Bounds from closed walks for the Hubbard model on the decorated diamond lattice at n = 1

Spin-½ electrons move on an infinite three-dimensional lattice with sites A, B, C, D, E and F in each cell. Each cell's bonds, with the far end's cell offset in brackets, are A–C, B–C, B–D, B–E, B–F, D–A(1,0,0), E–A(0,1,0), F–A(0,0,1). Coordination numbers are 4 for A and B, and 2 for C, D, E and F.

  H = −Σ_bonds t T_ij + Σ_sites U d_i,

with T_ij = Σ_σ (c†_iσ c_jσ + h.c.), n_i = n_i↑ + n_i↓ and d_i = n_i↑ n_i↓. Here t = 1 and U = 1. There is n = 1 electron per site, and e is the ground-state energy per site. What do closed walks prove about e and ⟨d⟩?

Bounds are rounded outwards (lower ones down, upper ones up). Gaps come from the printed bounds, as does the percentage after “at least”, which is rounded down.

The Langer–Mattis bound. The lattice is bipartite, with A and B on one side and C, D, E and F on the other, so averaging over particle–hole conjugation makes every ⟨n_iσ⟩ = ½. Then b_iσ = (2n_i,−σ − 1)c_iσ has {b, b†} = 1 and ⟨{c, b†}⟩ = 0, so c and b obey Pauli's principle as two orbitals would. Since d = (c†b + b†c)/4 + n_σ/2, H is quadratic in them apart from U/4 per site, and a level ε of the hopping matrix gives the block [[ε, 0.125], [0.125, 0]] for each spin. Filling the negative levels gives
  e ≥ 0.25 − avg √(ε² + 0.0625),
where avg is the mean over that matrix's spectrum. The Fermi sea in a staggered magnetic field ±Δ has ⟨d_i⟩ = ¼ − m_i², m_i being its staggered shift of ⟨n_i↑⟩. With |U|m² ≥ 2Δm − Δ²/|U|,
  e ≤ 0.25 + Δ² − avg √(ε² + Δ²).

At wave vector k the levels solve ε⁶ − 8ε⁴ + (12 − 2 cos k₁ − 2 cos k₂ − 2 cos k₃ − 2 cos(k₁ − k₃) − 2 cos(k₁ − k₂) − 2 cos(k₂ − k₃))ε² = 0. Let w count the walks of j steps to each site. Then Σw², averaged over the start, is M_2j = avg ε^2j.
  From A (and likewise B), by j:
    1: 1 on D(−1,0,0), E(0,−1,0), F(0,0,−1), C. Σw² = 4.
    2: 4 on A; 1 on B(−1,0,0), B(0,−1,0), B(0,0,−1), B. Σw² = 20.
    3: 5 on D(−1,0,0), E(0,−1,0), F(0,0,−1), C; 1 on C(−1,0,0), E(−1,0,0), F(−1,0,0), C(0,−1,0), D(0,−1,0), F(0,−1,0), C(0,0,−1), D(0,0,−1), E(0,0,−1), D, E, F. Σw² = 112.
    4: 20 on A; 8 on B(−1,0,0), B(0,−1,0), B(0,0,−1), B; 1 on A(−1,0,0), A(−1,0,1), A(−1,1,0), A(0,−1,0), A(0,−1,1), A(0,0,−1), A(0,0,1), A(0,1,−1), A(0,1,0), A(1,−1,0), A(1,0,−1), A(1,0,0). Σw² = 668.
    5: 28 on 4 sites; 9 on 12 sites; 1 on 36 sites. Σw² = 4144.
    6: 112 on A; 55 on 4 sites; 12 on 12 sites; 2 on 12 sites; 1 on 12 sites. Σw² = 26432.
  From C (and likewise D, E and F), by j:
    1: 1 on A, B. Σw² = 2.
    2: 2 on C; 1 on D(−1,0,0), E(0,−1,0), F(0,0,−1), D, E, F. Σw² = 10.
    3: 5 on A, B; 1 on B(−1,0,0), B(0,−1,0), B(0,0,−1), A(0,0,1), A(0,1,0), A(1,0,0). Σw² = 56.
    4: 10 on C; 6 on 6 sites; 1 on 18 sites. Σw² = 334.
    5: 28 on A, B; 9 on 6 sites; 1 on 18 sites. Σw² = 2072.
    6: 56 on C; 37 on 6 sites; 10 on 18 sites; 2 on 6 sites; 1 on 42 sites. Σw² = 13216.
So M_2 = (2 × 4 + 4 × 2)/6 = 8/3, M_4 = (2 × 20 + 4 × 10)/6 = 40/3, M_6 = (2 × 112 + 4 × 56)/6 = 224/3, M_8 = (2 × 668 + 4 × 334)/6 = 1336/3, M_10 = 8288/3 and M_12 = 52864/3.

In x = ε², the square root has negative even derivatives and positive odd ones. So Gauss's quadrature overestimates its mean, and Radau's, with an extra node at x = 0, underestimates it.
  One Gauss node, at M_2: e ≥ 0.25 − √(8/3 + 0.0625) ≥ −1.4021.
  One Radau node, at M_4/M_2 = 5 with weight M_2²/M_4 = 8/15, and Δ = 0.26: 0.25 + 0.0676 − (7/15) × 0.26 − (8/15)√(5 + 0.0676) gives e ≤ −1.0043.
More nodes are zeros of the orthogonal polynomials P_(j+1) = εP_j − a_j P_(j−1), with a_j = 8/3, 7/3, 9/7, 19/7, 21/19, 203/57. Each sum is of weight × square root, and its bound is certified from unrounded values.
  Gauss, to M_6: 7x² − 44x + 24 = 0 at 0.60337 and 5.68234; 0.59376 × 0.81601 + 0.40624 × 2.39684 ≈ 1.45821, so e ≥ −1.2083.
  Radau, to M_8, Δ = 0.22: x² − 9x + 17 = 0 at 2.69722 and 6.30278; 0.37255 × 0.22000 + 0.35723 × 1.65699 + 0.27022 × 2.52015 ≈ 1.35488, so e ≤ −1.0564.
  Gauss, to M_10: 19x³ − 192x² + 455x − 72 = 0 at 0.17027, 3.41177 and 6.52322; 0.44169 × 0.48246 + 0.33763 × 1.86394 + 0.22068 × 2.56627 ≈ 1.40874, so e ≥ −1.1588.
  Radau, to M_12, Δ = 0.21: 3x³ − 41x² + 168x − 193 = 0 at 1.92801, 4.82950 and 6.90916; 0.35060 × 0.21000 + 0.25595 × 1.40432 + 0.26216 × 2.20762 + 0.13129 × 2.63690 ≈ 1.35801, so e ≤ −1.0639.
Walks of 16 steps give −1.1377 ≤ e ≤ −1.0658, and of 24 steps give −1.1293 ≤ e ≤ −1.0666, and of 32 steps give −1.1281 ≤ e ≤ −1.0668, in <0.1 s. By Radau's rule the lower formula is at most −1.1277.

Anderson's bound instead spreads one cell of H − μN over equivalent terms of an operator h on the sites A000 B000 C000 D000 E000 F000, numbered from 1, and takes its lowest level over all particle numbers. Sites are named by position, so B100 is site B of cell (1,0,0). The best weights, at μ = 0.5, round to
  h = −0.27 T_13 − 2.3 T_23 − 5.43(T_24 + T_25 + T_26)/3 − 0.32 d_1 + 2.32 d_2 + 3.68 d_3 + 0.32(d_4 + d_5 + d_6)/3 + 0.16 n_1 − 1.16 n_2 − 1.84 n_3 − 0.16(n_4 + n_5 + n_6)/3.
With 0, 1, 2, … electrons the lowest levels are about 0.00, −4.91, −9.10, −9.90, −9.939, −9.980, −9.984, −9.980, −9.939, −9.90, −9.10, −4.91, 0.00. The proved minimum gives e ≥ [−9.9841 + 0.5 × 6]/6 ≥ −1.1641. A separate certificate, not shown, has less rounded coefficients, and its own minimum over all particle numbers gives −1.1638.
Below, U varies, and the best bounds' gap is relative to |upper bound|.
U | Langer–Mattis | cluster | upper bound | gap
0.25 | −1.2449 | −1.2885 | −1.2269 | 1.5%
0.5 | −1.2034 | −1.2453 | −1.1726 | 2.6%
1 | −1.1281 | −1.1638 | −1.0668 | 5.7%
2 | −0.9963 | −1.0147 | −0.8714 | 14%
4 | −0.7910 | −0.7674 | −0.5814 | 32%
The cluster is better at U = 4. At large U the two formulas tend to −(16/3)/|U| and −(8/3)/|U|.

At U = 1, a Hartree–Fock state (local spins up to 0.27, a net spin of 0.17 per site) improves the upper bound to −1.0761, so at least 15% of the gap between the two 32-step bounds lies on the upper side. Thus −1.1281 ≤ e ≤ −1.0761. The lower bound comes from walks of 32 steps, by a separate certificate that is not shown. Since e is concave in U with slope ⟨d⟩, the chord to U = 4 gives ⟨d⟩ ≥ (−0.7674 + 1.0761)/3 ≥ 0.102, and that to U = 0 gives ⟨d⟩ ≤ (−1.0761 + 1.2962)/1 ≤ 0.221. The bound −1.2962 at U = 0 is from the same Gauss rule. Uncertified, the lower formula's slope is 0.143, and the best trial state has 0.200.